The vertical singlet–triplet gap of AlB, by partitioning

AlB has a bond of 2.23 Å, with z pointing from Al to B. Ĥ is the Coulomb Hamiltonian of 6 electrons (12 more are frozen) in 8 orbitals: 5σ² 6σ² 7σ¹ 2π¹ of Hartree–Fock (ROHF) in cc-pVTZ, and the 4 virtual combinations closest to the STO-3G space. Its rounded integrals define a finite-basis problem, not the continuum one. Energies are in mEh, with totals counted from E(ROHF) = −266.455 Eh. The spin-averaged Fock levels are 5σ −553 (65% on B), 6σ −334 (81% on Al), 7σ −117 (85% on B), 2π −95/160, 3π 274/286 and 8σ 483 (67% on Al). Percentages are uncertified weights of orbitals on atoms and, below, of vectors in excitations i → a of the ROHF determinant (only the largest are listed). The active orbitals are then relaxed to minimize the mean energy of the two states below (CASSCF), and keep their names.

Bound G = E(triplet) − E(singlet) between the lowest states of each spin in these orbitals (labels in C₂v), from growing sets of perturbatively selected configurations. Bounds are rounded outwards. Widths are taken from the printed bounds; other table entries, intermediate steps and diagnostics use unrounded values.

As an exception, the bounds on G come from the printed bounds on the two energies. The Ritz bound U is rounded up.

Each set starts from the heaviest configuration in its spin's lowest state, as found by an untimed diagonalization. The kept configurations give a Ritz bound U, with residual r. Replacing Ĥ's block among the others by anything smaller gives a lower bound, as a small Schur complement. Two choices are a flat floor q, and a scaled diagonal U + κ(D − U), with D each configuration's mean energy. The best q and κ are found from that whole block, and proved by Cholesky factorizations. For small r, the scaled bound is usually about U − e₂/κ, where e₂ = Σr²/(D − U) is the second-order correction.

The singlet (288 ¹B₂ states) starts from ROHF's occupations. Its largest second-order terms are 10.7 (6σ² → 3π²), 9.06 (5σ 6σ → 2π 3π) and 6.53 (2π → 3π). With a residual norm of 193.98 and q = 85, the flat bound is 65.52 − √(19.48² + 193.98²) ≈ −129.5.
kept | ms | U | ‖r‖ | q | flat bound | e₂ | κ | scaled bound | state that limits κ
1 | 32 | 46.1 | 194 | 85 | −129.5 | 65.3 | 0.14 | −108.3 | 41% 2π → 3π
4 | 29 | 33.7 | 191 | 131 | −119.9 | 57.4 | 0.22 | −102.2 | 31% 6σ 7σ → 2π²
11 | 34 | 14.5 | 172 | 142 | −114.4 | 42.3 | 0.28 | −91.1 | 33% 6σ 7σ → 2π²
30 | 33 | −17.1 | 113 | 285 | −60.8 | 14.2 | 0.40 | −54.5 | 15% 5σ 6σ → 2π 3π
66 | 41 | −29.1 | 71.0 | 313 | −46.8 | 4.77 | 0.52 | −39.8 | 15% 6σ 7σ → 3π²
131 | 60 | −33.0 | 45.2 | 327 | −39.9 | 1.59 | 0.64 | −35.7 | 19% 5σ 6σ² → 7σ 2π 3π
With 66 kept, the scaled bound is 5.0 under the uncertified −34.805, and the flat one 12. Plain U − e₂ is no bound: with 1 kept it gives −19.2, above that −34.805.

The triplet (384 ³B₂ states) starts from ROHF's occupations. Its largest second-order terms are 10.7 (6σ² → 3π²), 9.57 (5σ 6σ → 2π 3π) and 4.81 (5σ² → 2π²). With a residual norm of 186.69 and q = 40, the flat bound is 21.79 − √(18.21² + 186.69²) ≈ −165.8.
kept | ms | U | ‖r‖ | q | flat bound | e₂ | κ | scaled bound | state that limits κ
1 | 70 | 3.6 | 187 | 40 | −165.8 | 57.3 | 0.13 | −145.7 | 43% 6σ → 7σ
12 | 66 | −13.4 | 163 | 74 | −143.4 | 39.8 | 0.27 | −108.2 | 44% 6σ → 7σ
13 | 60 | −19.3 | 146 | 74 | −129.2 | 32.4 | 0.29 | −97.9 | 42% 6σ → 7σ
38 | 59 | −42.3 | 106 | 143 | −141.6 | 13.4 | 0.38 | −93.4 | 28% 6σ 7σ → 2π²
84 | 80 | −53.9 | 65.7 | 283 | −71.5 | 4.40 | 0.52 | −64.6 | 14% 6σ 7σ → 3π²
178 | 180 | −57.6 | 40.1 | 473 | −61.2 | 1.33 | 0.59 | −60.2 | 45% 5σ 6σ² → 7σ 2π²
With 84 kept, the scaled bound is 5.5 under the uncertified −59.093, and the flat one 12. Plain U − e₂ is no bound: with 1 kept it gives −53.7, above that −59.093. Ignoring the signs outside the kept 84, as Gershgorin's discs do, would cut κ from 0.52 to −0.52.

Factorizations show that no other symmetry of either spin in this space falls below its bound. Row by row, with the better lower bound, G lies in [−191.8, 111.9], [−141.9, 88.8], [−112.4, 71.8], [−76.3, 12.2], [−35.5, −14.1] and [−27.2, −21.9]. The last is [−0.75, −0.59] eV, with a width of 22% of the uncertified |G| = 24.29 mEh. In this space the triplet is lower, as row 5 is the first to show.

Varying Al–B, with new orbitals and about 45% kept:
Al–B | singlet | energy | triplet | energy | G
1.90 Å | ¹A₁, 52% 7σ → 2π | [−27.1, −25.5] | ³B₂, 87% ROHF's occupations | [−35.6, −34.3] | [−10.1, −7.2]
2.23 Å | ¹B₂, 76% ROHF's occupations | [−35.7, −33.0] | ³B₂, 84% ROHF's occupations | [−60.2, −57.6] | [−27.2, −21.9]
2.60 Å | ¹A₁, 83% 2π → 7σ | [−41.4, −39.3] | ³B₂, 83% ROHF's occupations | [−50.7, −47.4] | [−11.4, −6.0]
3.00 Å | ¹A₁, 81% 2π → 7σ | [−44.1, −29.9] | ³B₂, 75% ROHF's occupations | [−36.1, −30.7] | [−6.2, 13.4]
3.60 Å | ¹A₁, 49% 2π → 8σ | [−36.9, −16.0] | ³B₂, 62% ROHF's occupations | [−14.35, −13.36] | [1.65, 23.54]

So G is lower at 2.23 Å than at any other value shown, and it has opposite signs at 2.60 Å and 3.60 Å.